A bulk donor with Weyl spin–orbit coupling

In effective atomic units, H = ½p² + 0.2σ·p − 1/r, with Pauli matrices σ. Enclose E, the lowest level with total angular momentum J = 3/2, in the 3D continuum.

Bounds are rounded outwards (lower ones down, upper ones up), and each ε up to which W ≥ 0 is proved is rounded down. Gaps and percentages come from the printed numbers.

Without the attraction, H₀ has the lowest band ½p² − √((0.2p_x)² + (0.2p_y)² + (0.2p_z)²). Its minimum is at |p| = 0.2, where the energy is E₀ = −0.2²/2 = −0.02.

Absorbing the coupling into a matrix gauge field costs at most (0.04 + 0.04 + 0.04)/2, so the diamagnetic inequality gives E ≥ −0.5 − 0.06 = −0.56. Giving 0.355p² to the attraction puts its lowest level in this sector, n = 2, at −0.125/0.71. Then the band of H₀ − 0.355p² starts at −0.2²/0.58 = −2/29. Together, E ≥ −0.2451. From above, the trial function r e^(−λr) with nℓ = 2p has ⟨H⟩ = 0.5λ² − 0.5λ, and λ = 0.5 gives E ≤ −0.125.

To prove E ≥ ε, show that H − ε has no negative eigenvalue. For a share t of the kinetic energy, write H − ε = [t(p² + λ²)/2 − 1/r] + W. The bracket is diagonal in the Sturmians, which are Coulomb functions with the common exponent λ and ⟨1/r⟩ = 1, here times i^ℓ. Its entries are tλn − 1, with n = radial nodes + ℓ + 1, so only the first few are negative. If W ≥ 0, then W ≥ WP(PWP)⁻¹PW for any projector P (Aronszajn), and with P on a few Sturmians that leaves a finite matrix. For one function φ, with w = ⟨s, Wφ⟩ on each Sturmian s, the determinant changes sign, so that one negative eigenvalue is lifted, if ⟨φ, Wφ⟩ + Σw²/(tλn − 1) < 0. Sturmians left out of a table have w = 0.

Take t = 0.711, λ = 0.6 and ε = −0.198. Then the band of H₀ − 0.3555p² starts at −0.2²/0.578 = −20/289. That is at least ε + tλ²/2 = −0.07002, so W ≥ 0. For the single Sturmian φ with nℓ = 2p,
  Wφ = [0.3468/r + 0.018 + 0.2σ·p]φ.
The table has each operator's element between s and φ at λ = 1. By scaling, w is their sum with the weights 0.018/0.6 = 0.03 and 0.2, plus 0.3468 for s = φ.
s (nℓ) | overlap | σ·p | w | tλn − 1 | w²/(tλn − 1)
2p | 2 | 0 | 0.40680 | −0.1468 | −1.1273
3p | −1 | 0 | −0.030000 | 0.2798 | 0.00322
3d | 0 | −√5 | −0.44721 | 0.2798 | 0.71478
The last column and ⟨φ, Wφ⟩ = 0.40680 add up to −0.0025 < 0. That lifts the bracket's only negative entry, so E ≥ −0.198.

A mixture φ = Σ c·s does better, at t = 0.78, λ = 0.5 and ε = −0.192. Then the band of H₀ − 0.39p² starts at −0.2²/0.44 = −1/11. That covers ε + tλ²/2 = −0.0945. With ⟨X⟩ for ⟨s, Xφ⟩ at λ = 0.5,
  w = ⟨s, Wφ⟩ = 0.11·n·c + 0.067⟨1⟩ + 0.2⟨σ·p⟩.
s (nℓ) | c | ⟨1⟩ | ⟨σ·p⟩ | w | tλn − 1 | w²/(tλn − 1)
2p | 10 | 36.000 | −11.180 | 2.3760 | −0.22 | −25.661
3p | 2 | −8.0000 | −2.7386 | −0.42372 | 0.17 | 1.0561
3d | 5 | 27.5505 | −22.3607 | −0.97626 | 0.17 | 5.6064
4p | 0 | −6.32456 | 3.53553 | 0.28336 | 0.56 | 0.143
4d | 1 | −4.2474 | −5.4772 | −0.94002 | 0.56 | 1.5779
5p | 0 | 0 | 1.2247 | 0.24494 | 0.95 | 0.0632
5d | 0 | −3.7417 | 0 | −0.25069 | 0.95 | 0.0662
Here Σ cw = 17.09 and the last column sums to −17.15. Their total is negative, so E ≥ −0.192.

Now P takes all Sturmians with n ≤ N. The upper bound is Rayleigh–Ritz's in the same shells, with its own λ, and both are checked in interval arithmetic.
N | functions | λ | t | lower | upper | gap/binding | seconds, given λ
2 | 1 | 0.65 | 0.657 | −0.1976 | −0.125 | 0.42 | 0.009
3 | 3 | 0.6 | 0.698 | −0.19198 | −0.1904 | 0.0092 | 0.009
4 | 5 | 0.6 | 0.697 | −0.191548 | −0.19141 | 8.0e-4 | 0.009
6 | 9 | 0.6 | 0.697 | −0.191523944 | −0.19152361 | 1.9e-6 | 0.009
8 | 13 | 0.6 | 0.69 | −0.19152389118 | −0.19152389059 | 3.4e-9 | 0.007
The binding energy obeys 0.17152389059 ≤ E₀ − E ≤ 0.17152389118, and relative gaps use its lower end. The earlier lower bounds fall short of the best upper one by 215% (diamagnetic inequality), 31% (shared kinetic energy), 3.8% (one-function projection) and 0.28% (mixture).

Perturbation theory from −1/8 adds −0.1 (ℓ = 2) at second order. Its total, −0.2250, is below the best lower bound by 20% of the binding energy.

At N = 4 and λ = 0.6, a small t leaves more Sturmians with tλn < 1, and a large t makes W ≥ 0 fail sooner:
t | 1/(tλ) | W ≥ 0 is proved up to ε = | lower
0.07 | 23.8 | −0.0342 | none found
0.2 | 8.33 | −0.0610 | none found
0.4 | 4.17 | −0.1054 | −0.1926
0.697 | 2.39 | −0.1915 | −0.191548
0.84 | 1.98 | −0.2762 | −0.2763

The best Ritz function's moments (uncertified), with the first trial's in brackets, are ⟨1/r⟩ ≈ 0.278 (0.250), ⟨r⟩ ≈ 4.42 (5.00) and ⟨σ·p⟩ ≈ −0.525 (0). The weights of ℓ = 1 and 2 are 0.7032 and 0.2968.

Other levels, bounded the same way:
sector | level | lower | upper | level − E ≥ | ≤
J = 1/2 | 1 | −0.55606 | −0.55605 | −0.36454 | −0.36452
J = 5/2 | 1 | −0.11773 | −0.11772 | 0.07379 | 0.07381

The sector's lowest level of H + gσ·p is concave in g, and its slope is the mean ⟨σ·p⟩. So the chords between lower bounds at ±g and E ≤ −0.19152389059 enclose that mean.
g | lower at g | lower at −g | mean ≥ | ≤
0.06 | −0.22511510327 | −0.16237994810 | −0.560 | −0.485
0.006 | −0.19469629533 | −0.18839530878 | −0.5288 | −0.5214
0.0006 | −0.19183917261 | −0.19120904790 | −0.52548 | −0.52473